Handy–Bessis bounds for a superconducting island with Josephson energy −6 cos φ + cos 4φ

A superconducting island has H = 4n² + V in units of its charging energy e²/2C, with V = −6 cos φ + cos 4φ. The phase φ has period 2π, and n = −i d/dφ counts Cooper pairs, with no cut-off. V has local minima of −5.70 at φ ≈ ±0.557; a local maximum of −5.00 at φ = 0; a local maximum of 7.00 at φ = π. Bound the lowest level, E₀.

Bounds, including derived ones, are rounded outwards (lower ones down, upper ones up). Widths come from the printed numbers.

The lowest state has no node, so cₜ = ∫ψ cos tφ dφ are the moments of a positive measure. For a test function h, (H − E)h = R with
  R = −4h″ + (−6 cos φ + cos 4φ − E)h.
At E = E₀, ∫Rψ dφ = 0. Taking h = cos tφ gives
  0.5cₜ₊₄ − 3cₜ₊₁ + [4t² − E]cₜ − 3cₜ₋₁ + 0.5cₜ₋₄ = 0
With c₀ = 1, in terms of E, c₁, c₂ and c₃,
  c₄ = E + 6c₁
  c₅ = 6 − 8c₁ + 2Ec₁ + 6c₂ − c₃
  c₆ = 6c₁ − 33c₂ + 2Ec₂ + 6c₃
  c₇ = 6E + 35c₁ + 6c₂ − 72c₃ + 2Ec₃
  c₈ = 35 − 128E + 2E² − 816c₁ + 24Ec₁ + 36c₂

Their Toeplitz matrix must be positive. Where that fails, some h has R > 0, which the integral above forbids at E₀. At E = −4,
  h = 13 + 10 cos φ + cos 2φ
  h″ = −10 cos φ − 4 cos 2φ
  R = 22 − cos φ − 9.5 cos 2φ + 2 cos 3φ + 13 cos 4φ + 5 cos 5φ + 0.5 cos 6φ
R is positive, with minimum 1.3 at φ ≈ ±0.676. As h > 0 too, the local energy E + R/h exceeds E, and E₀ > −4 (Barta).
At E = −2.844,
  h = 1777 + 1670 cos φ + 259 cos 2φ − 4 cos 3φ − 27 cos 4φ − 9 cos 5φ − cos 6φ
  h″ = −1670 cos φ − 1036 cos 2φ + 36 cos 3φ + 432 cos 4φ + 225 cos 5φ + 36 cos 6φ
  R = 30.288 − 16.02 cos φ + 11.596 cos 2φ − 16.376 cos 3φ + 11.212 cos 4φ − 6.596 cos 5φ + 9.656 cos 6φ + cos 7φ − 13.5 cos 8φ − 4.5 cos 9φ − 0.5 cos 10φ
R is positive, with minimum 3.0 at φ ≈ ±2.34. Also h > 0, so E₀ > −2.844.
At E = −1.6,
  h = −6 − 7 cos φ − cos 2φ
  h″ = 7 cos φ + 4 cos 2φ
  R = 11.4 − 0.2 cos φ + 2.9 cos 2φ − 0.5 cos 3φ − 6 cos 4φ − 3.5 cos 5φ − 0.5 cos 6φ
R is positive, with minimum 1.8 at φ ≈ ±1.43. Here h < 0, so the local energy E + R/h is below E, and E₀ < −1.6.
At E = −2.826,
  h = −1776 − 1677 cos φ − 260 cos 2φ + 3.6 cos 3φ + 27 cos 4φ + 9 cos 5φ + cos 6φ
  h″ = 1677 cos φ + 1040 cos 2φ − 32.4 cos 3φ − 432 cos 4φ − 225 cos 5φ − 36 cos 6φ
  R = 25.524 − 4.902 cos φ − 4.06 cos 2φ + 0.2736 cos 3φ − 9.498 cos 4φ + 2.934 cos 5φ − 10.174 cos 6φ − 1.2 cos 7φ + 13.5 cos 8φ + 4.5 cos 9φ + 0.5 cos 10φ
R is positive, with minimum 2.8 at φ ≈ ±0.298. Here h < 0, so the local energy E + R/h is below E, and E₀ < −2.826.
The table has the best bounds found as more moments are used, each with an exactly checked h. Diagonalization guides the search for E. The interval's width is relative to the first excitation energy, E₁ − E₀ ≈ 6.05.

moments up to | largest parity block | E₀ | width | seconds
harmonic 4 | 3 | [−5.8, 7.1] | 2.1 | 0.02
harmonic 6 | 4 | [−3.8, −1.9] | 0.31 | 0.02
harmonic 8 | 5 | [−3.14, −2.48] | 0.11 | 0.03
harmonic 10 | 6 | [−2.841, −2.828] | 0.0021 | 0.03
harmonic 12 | 7 | [−2.8365, −2.8333] | 5.3×10⁻⁴ | 0.05
harmonic 14 | 8 | [−2.834902, −2.834879] | 3.8×10⁻⁶ | 0.05
harmonic 16 | 9 | [−2.8348930, −2.8348883] | 7.8×10⁻⁷ | 0.07
harmonic 20 | 11 | [−2.83489066, −2.83489065] | 1.7×10⁻⁹ | 0.1

Perturbation theory about the free island multiplies its lowest state by 1 + h₁ + h₂ + …, with
  h₁ = (96 cos φ − cos 4φ)/64
  h₂ = (691200 cos 2φ − 54400 cos 3φ − 19584 cos 5φ + 75 cos 8φ)/2457600
Its energy term vanishes at order 3. Its partial sums, of the terms as rounded, compare with the best bounds on E₀ as follows.

order | energy term | sum | (sum − nearer bound)/(E₁ − E₀)
0 and 1 | 0 | 0 | 0.47
2 | −577/128 ≈ −4.51 | −4.51 | −0.28
4 | ≈ 4.43 | −0.08 | 0.46
5 | 315/8192 ≈ 0.04 | −0.04 | 0.46
6 | ≈ −9.17 | −9.21 | −1.1

Let E* be the lowest level for V = −3 cos φ + cos 4φ. With test functions h,
  R = −4h″ + (−3 cos φ + cos 4φ − E)h
  0.5cₜ₊₄ − 1.5cₜ₊₁ + [4t² − E]cₜ − 1.5cₜ₋₁ + 0.5cₜ₋₄ = 0
  c₄ = E + 3c₁
  c₅ = 3 − 8c₁ + 2Ec₁ + 3c₂ − c₃
  c₆ = 3c₁ − 33c₂ + 2Ec₂ + 3c₃
At E = −0.955,
  h = 6023 + 3750 cos φ + 318 cos 2φ − 42 cos 3φ − 94 cos 4φ − 20 cos 5φ − cos 6φ
  h″ = −3750 cos φ − 1272 cos 2φ + 378 cos 3φ + 1504 cos 4φ + 500 cos 5φ + 36 cos 6φ
  R = 79.965 + 4.25 cos φ − 11.81 cos 2φ − 13.11 cos 3φ + 10.23 cos 4φ − 1.6 cos 5φ + 44.045 cos 6φ − 19.5 cos 7φ − 47 cos 8φ − 10 cos 9φ − 0.5 cos 10φ
R is positive, with minimum 6.5 at φ ≈ ±0.723. Also h > 0, so E* > −0.955.
At E = −0.933,
  h = −5945 − 3720 cos φ − 318 cos 2φ + 41.4 cos 3φ + 93 cos 4φ + 20 cos 5φ + cos 6φ
  h″ = 3720 cos φ + 1272 cos 2φ − 372.6 cos 3φ − 1488 cos 4φ − 500 cos 5φ − 36 cos 6φ
  R = 79.815 − 8.06 cos φ − 25.294 cos 2φ + 6.5262 cos 3φ + 1.669 cos 4φ + 17.66 cos 5φ − 44.067 cos 6φ + 19.2 cos 7φ + 46.5 cos 8φ + 10 cos 9φ + 0.5 cos 10φ
R is positive, with minimum 6.1 at φ ≈ ±0.365. Here h < 0, so the local energy E + R/h is below E, and E* < −0.933.
Moments up to harmonic 20 put E* in [−0.94376191, −0.94376189], and E* − E₀ in [1.89112874, 1.89112877].